Anticommutation bounds for Ising bonds with mixed axes on a centred tetrahedron

With Pauli matrices X, Y, Z on 5 sites, H is the sum of
−XᵢXⱼ on i–j = 1–2, 1–3, 1–4, 2–3, 2–4, 3–4
−ZᵢZⱼ on i–j = 1–5, 2–5, 3–5, 4–5
Bound its lowest eigenvalue E₀.

Bounds, including those on the stars' eigenvalues, are rounded outwards (lower ones down, upper ones up). Percentages come from the printed bounds.

The 10 terms alone give E₀ ≥ −10×1 = −10. If strings P anticommute in pairs, (Σ cP)² = Σ c². Split H into such groups, and add up their minima:
  −X₁X₂ − Z₁Z₅ ≥ −√2
  −X₁X₃ ≥ −1
  −X₁X₄ ≥ −1
  −X₂X₃ − Z₃Z₅ ≥ −√2
  −X₂X₄ − Z₂Z₅ ≥ −√2
  −X₃X₄ − Z₄Z₅ ≥ −√2
So E₀ ≥ −4×√2 − 2×1 ≥ −7.657.

Halving some terms between two groups does better:
  −X₁X₂ − 0.5Z₂Z₅ ≥ −√1.25
  −X₁X₃ − Z₁Z₅ ≥ −√2
  −X₁X₄ − 0.5Z₄Z₅ ≥ −√1.25
  −X₂X₃ − 0.5Z₂Z₅ ≥ −√1.25
  −X₂X₄ − 0.5Z₄Z₅ ≥ −√1.25
  −X₃X₄ − Z₃Z₅ ≥ −√2
So E₀ ≥ −4×√1.25 − 2×√2 ≥ −7.301.

Or split H into stars, each with half of each of one site's bonds. Their lowest eigenvalues are at least −1.582 for {1,2,3,4} and −2 for {5}, so E₀ ≥ −8.328.

From above, take a stabilizer state with X₁X₂ = X₁X₃ = X₁X₄ = +1. Then X₂X₃ = X₁X₂·X₁X₃ = +1, X₂X₄ = X₁X₂·X₁X₄ = +1 and X₃X₄ = X₁X₃·X₁X₄ = +1. The other 4 terms average 0, as each anticommutes with one of these (Z₁Z₅ with X₁X₂, Z₂Z₅ with X₁X₂, Z₃Z₅ with X₁X₃, Z₄Z₅ with X₁X₄). So E₀ ≤ −6×1 = −6.

Diagonalization certifies −6.74457 ≤ E₀ ≤ −6.74456. Relative to that upper bound, the groups are 8.3% off, the stars 23% and the stabilizer state 11%. A moment bound minimizes ⟨H⟩ requiring only ⟨O†O⟩ ≥ 0, for O in the span of 1 and:
  the 15 single Paulis (4 moments after symmetry): no gain over −10
  the 10 terms, knowing only which anticommute (Lovász): E₀ ≥ −7.212, 6.9% off
  the terms, with their true products (5 moments): E₀ ≥ −6.878, 2.0% off
  + all strings on a site or bond (13 moments): E₀ ≥ −6.74457, <0.001% off
  + products of touching terms (13 moments): E₀ ≥ −6.74457, <0.001% off
  + products of any two terms (13 moments): E₀ ≥ −6.74457, <0.001% off

Uncertified means of each type of term:
term | Lovász | last relaxation | a ground state
XX | 0.832 | 0.856 | 0.856
ZZ | 0.555 | 0.403 | 0.403